Frustration among nine commuting Pauli strings on five qubits

Each site has a spin ½ with Pauli matrices X, Y, Z, and a string is a product of these. Using the relations among its commuting terms, find the lowest eigenvalue E₀ of
  (a) H = −2Z₁X₃ + 5Z₁X₅ + 2X₂X₃ + 4X₂Z₄ − 2X₂X₅ − 4X₃Z₄ − 3X₃X₅ − 4Z₄X₅ − 4Z₁X₂Z₄X₅
  (b) H = Z₁Z₃ − Z₁Z₄ − Z₁X₅ − X₂Z₃ + X₂Z₄ − X₂X₅ − Z₃Z₄ − Z₃X₅ − Z₄X₅
  (c) H = −Z₁Y₂ + Z₁Z₃ + Z₁X₄ − Z₁Z₅ − Y₂X₄ − Y₂Z₅ − Z₃X₄ − X₄Z₅ − Z₁Y₂X₄Z₅
  (d) H = 3X₁X₂ − 3X₁Z₃ + 2X₁Z₄ − 4X₁Z₅ − 3X₂Z₃ + 5X₂Z₄ − 4X₂Z₅ − 3Z₃Z₄ + 2Z₄Z₅

(a) Give each string the sign that H favours: g₁ = Z₁X₃, g₂ = −Z₁X₅, g₃ = −X₂X₃, g₄ = −X₂Z₄, g₅ = X₂X₅, g₆ = X₃Z₄, g₇ = X₃X₅, g₈ = Z₄X₅, g₉ = Z₁X₂Z₄X₅. With the projectors uₖ = (1 − gₖ)/2,
  H = −30 + 4u₁ + 10u₂ + 4u₃ + 8u₄ + 4u₅ + 8u₆ + 6u₇ + 8u₈ + 8u₉.

Where a product is −1, at least one factor is −1. Among the frustrated products are
  g₁g₂g₇ = (−X₃X₅)(X₃X₅) = −1, so u₁ + u₂ + u₇ ≥ 1
  g₄g₅g₈ = (−Z₄X₅)(Z₄X₅) = −1, so u₄ + u₅ + u₈ ≥ 1
With weights 4 and 4 they add up to 4u₁ + 4u₂ + 4u₄ + 4u₅ + 4u₇ + 4u₈ ≥ 8. No coefficient exceeds H's, so E₀ ≥ −30 + 8 = −22.

The strings g₁, g₂, g₃ and g₄ are independent, so some state has g₁ = −1, g₂ = g₃ = g₄ = 1. In it
  g₅ = g₁g₂g₃ = −1
  g₆ = g₃g₄ = 1
  g₇ = −g₁g₂ = 1
  g₈ = −g₁g₂g₃g₄ = 1
  g₉ = g₂g₄ = 1
It pays for g₁ and g₅, and has energy −30 + 4 + 4 = −22. The bounds meet, so E₀ = −22.

(b) Let g₁ = −Z₁Z₃, g₂ = Z₁Z₄, g₃ = Z₁X₅, g₄ = X₂Z₃, g₅ = −X₂Z₄, g₆ = X₂X₅, g₇ = Z₃Z₄, g₈ = Z₃X₅, g₉ = Z₄X₅. Then
  H = −9 + 2u₁ + 2u₂ + 2u₃ + 2u₄ + 2u₅ + 2u₆ + 2u₇ + 2u₈ + 2u₉.

Among the frustrated products are
  g₁g₃g₈ = (−Z₃X₅)(Z₃X₅) = −1, so u₁ + u₃ + u₈ ≥ 1
  g₄g₅g₇ = (−Z₃Z₄)(Z₃Z₄) = −1, so u₄ + u₅ + u₇ ≥ 1
With weights 2 and 2 they add up to 2u₁ + 2u₃ + 2u₄ + 2u₅ + 2u₇ + 2u₈ ≥ 4, so E₀ ≥ −9 + 4 = −5.

The strings g₁, g₂, g₃ and g₄ are independent, so some state has g₁ = −1, g₂ = g₃ = g₄ = 1. In it
  g₅ = g₁g₂g₄ = −1
  g₆ = −g₁g₃g₄ = 1
  g₇ = −g₁g₂ = 1
  g₈ = −g₁g₃ = 1
  g₉ = g₂g₃ = 1
It pays for g₁ and g₅, and has energy −9 + 2 + 2 = −5. The bounds meet, so E₀ = −5.

(c) Let g₁ = Z₁Y₂, g₂ = −Z₁Z₃, g₃ = −Z₁X₄, g₄ = Z₁Z₅, g₅ = Y₂X₄, g₆ = Y₂Z₅, g₇ = Z₃X₄, g₈ = X₄Z₅, g₉ = Z₁Y₂X₄Z₅. Then
  H = −9 + 2u₁ + 2u₂ + 2u₃ + 2u₄ + 2u₅ + 2u₆ + 2u₇ + 2u₈ + 2u₉.

Among the frustrated products are
  g₁g₃g₅ = (−Y₂X₄)(Y₂X₄) = −1, so u₁ + u₃ + u₅ ≥ 1
  g₂g₆g₇g₉ = (−Z₁Y₂Z₃Z₅)(Z₃X₄)(Z₁Y₂X₄Z₅) = (−Z₁Y₂X₄Z₅)(Z₁Y₂X₄Z₅) = −1, so u₂ + u₆ + u₇ + u₉ ≥ 1
With weights 2 and 2 they add up to 2u₁ + 2u₂ + 2u₃ + 2u₅ + 2u₆ + 2u₇ + 2u₉ ≥ 4, so E₀ ≥ −9 + 4 = −5.

The strings g₁, g₂, g₃ and g₄ are independent, so some state has g₁ = g₂ = g₄ = 1, g₃ = −1. In it
  g₅ = −g₁g₃ = 1
  g₆ = g₁g₄ = 1
  g₇ = g₂g₃ = −1
  g₈ = −g₃g₄ = 1
  g₉ = −g₁g₃g₄ = 1
It pays for g₃ and g₇, and has energy −9 + 2 + 2 = −5. The bounds meet, so E₀ = −5.

(d) Let g₁ = −X₁X₂, g₂ = X₁Z₃, g₃ = −X₁Z₄, g₄ = X₁Z₅, g₅ = X₂Z₃, g₆ = −X₂Z₄, g₇ = X₂Z₅, g₈ = Z₃Z₄, g₉ = −Z₄Z₅. Then
  H = −29 + 6u₁ + 6u₂ + 4u₃ + 8u₄ + 6u₅ + 10u₆ + 8u₇ + 6u₈ + 4u₉.

Among the frustrated products are
  g₁g₂g₅ = (−X₂Z₃)(X₂Z₃) = −1, so u₁ + u₂ + u₅ ≥ 1
  g₁g₄g₇ = (−X₂Z₅)(X₂Z₅) = −1, so u₁ + u₄ + u₇ ≥ 1
  g₂g₃g₈ = (−Z₃Z₄)(Z₃Z₄) = −1, so u₂ + u₃ + u₈ ≥ 1
  g₅g₆g₈ = (−Z₃Z₄)(Z₃Z₄) = −1, so u₅ + u₆ + u₈ ≥ 1
With weights 2, 4, 4 and 2 they add up to 6u₁ + 6u₂ + 4u₃ + 4u₄ + 4u₅ + 2u₆ + 4u₇ + 6u₈ ≥ 12, so E₀ ≥ −29 + 12 = −17.

The strings g₁, g₂, g₃ and g₄ are independent, so some state has g₁ = −1, g₂ = g₃ = g₄ = 1. In it
  g₅ = −g₁g₂ = 1
  g₆ = −g₁g₃ = 1
  g₇ = −g₁g₄ = 1
  g₈ = −g₂g₃ = −1
  g₉ = g₃g₄ = 1
It pays for g₁ and g₈, and has energy −29 + 6 + 6 = −17. The bounds meet, so E₀ = −17.